The one-dimensional soft-Coulomb model of [Be–H]²⁺

Three electrons on a continuous line repel by w(r) = 1/√(r² + 0.5625), in atomic units. Fixed nuclei of charges 4 and 1 at x = −0.5 and 0.5 attract each with v(x) = −4/√((x + 0.5)² + 0.5625) − 1/√((x − 0.5)² + 0.5625). E is the lowest doublet, and E′ the second doublet. Nuclear repulsion is not included.

Bounds, including those on v and orbital energies, are rounded outwards (lower ones down, upper ones up). Gaps come from the printed numbers.

Cutting the line at ±10 with Neumann conditions can only lower E, and v ≥ −0.515 outside. With one, two or three electrons out there, their repulsion dropped and the rest bounded as below, the energy is at least −8.994 − 0.515 = −9.509, −5.017 − 2 × 0.515 = −6.047 or −3 × 0.515 = −1.545. So a lower bound for |x| < 10 holds on the whole line, up to −9.509.

At the nuclei, v(−0.5) = −16/3 − 1/√1.5625 = −6.133 and v(0.5) = −4/√1.5625 − 4/3 = −4.533. Inside the cuts, orbitals 1 to 8 have energies of at least −5.017, −3.276, −2.196, −1.532, −1.124, −0.855, −0.678, −0.564. Dropping w gives E ≥ −2 × 5.017 − 3.276 = −13.310.

A preliminary trial state gives E ≤ −10.77. Bazley's inequality w ≥ P[P(w + c)⁻¹P]⁻¹P − c holds for any projection P and shift c > 0. If P keeps the orbital products with energy under the cutoff −10.77 + 3c, all others stay at or above −10.77, and a finite matrix gives the bound. Projected singly, the pairs in the orbitals (1,1,2), even or odd under exchange, would trade means for harmonic means:
pair | number | ⟨w⟩ | 1/⟨1/(w + 0.05)⟩ − 0.05
(1,1) even | 1 | 1.056 | 0.990
(1,2) odd | 1.5 | 0.849 − 0.129 ≈ 0.720 | 0.658
(1,2) even | 0.5 | 0.849 + 0.129 ≈ 0.978 | 0.886
First order is about −13.310 + 1.056 + 1.5 × 0.720 + 0.5 × 0.978 ≈ −10.685. The cutoff −10.62 keeps seven doublets and gives −10.878. The best trial state's main configurations in the first eight orbitals have these uncertified weights.
orbitals | energy | in that matrix's lowest state | in the best trial state (hard-wall orbitals)
(1,1,2) | −2 × 5.017 − 3.276 = −13.310 | 0.9738 | 0.9530
(1,1,4) | −2 × 5.017 − 1.532 = −11.566 | 0.0234 | 0.0282
(1,2,3) | −5.017 − 3.276 − 2.196 = −10.489 | left out | 0.0131
(1,1,3) | −2 × 5.017 − 2.196 = −12.230 | 0.0019 | 0.0021
(1,1,6) | −2 × 5.017 − 0.855 = −10.889 | 0.0008 | 0.0013
(1,2,5) | −5.017 − 3.276 − 1.124 = −9.417 | left out | 0.0005
(1,1,8) | −2 × 5.017 − 0.564 = −10.598 | left out | 0.0004
all others | – | 0.0001 | 0.0014

Rayleigh–Ritz with walls at ±10 gives upper bounds, and gaps are relative to w's effect, 2.54.
c | cutoff | Neumann states | lower | upper | gap | time
0.05 | −10.62 | 7 | −10.88 | −10.73 | 5.9% | 50 ms
0.5 | −9.27 | 21 | −10.796 | −10.768 | 1.1% | 50 ms
1 | −7.77 | 54 | −10.783 | −10.770 | 0.51% | 70 ms
2 | −4.77 | 288 | −10.7750 | −10.7723 | 0.11% | 0.15 s
3 | −1.77 | 944 | −10.77358 | −10.77275 | 0.033% | 0.63 s
So −10.77358 ≤ E ≤ −10.77275. Removing electrons in turn (the least spin is lowest, by Lieb–Mattis) leaves [Be–H]³⁺ in [−8.99358, −8.99356], costing 1.77917 to 1.78002, then [Be–H]⁴⁺ in [−5.01642, −5.01641], costing 3.97714 to 3.97717.

The same method encloses the other state.
state | bound without w (inside the cuts) | main orbitals and weight | lower | upper | minus E
second doublet | −12.230 | (1,1,3), 87% | −10.03839 | −10.03772 | [0.73436, 0.73586]

Moving the two nuclei gives:
distance | nuclear repulsion | that plus E | E′ − E
0.5 | 4w(0.5) = 4.4376 | [−6.6940, −6.6909] | [0.7227, 0.7282]
1 | 4w(1) = 3.2000 | [−7.57358, −7.57275] | [0.73436, 0.73586]
1.5 | 4w(1.5) = 2.3851 | [−7.9919, −7.9895] | [0.6992, 0.7037]
2.5 | 4w(2.5) = 1.5325 | [−8.2154, −8.2134] | [0.5161, 0.5204]
The total falls at each step outwards.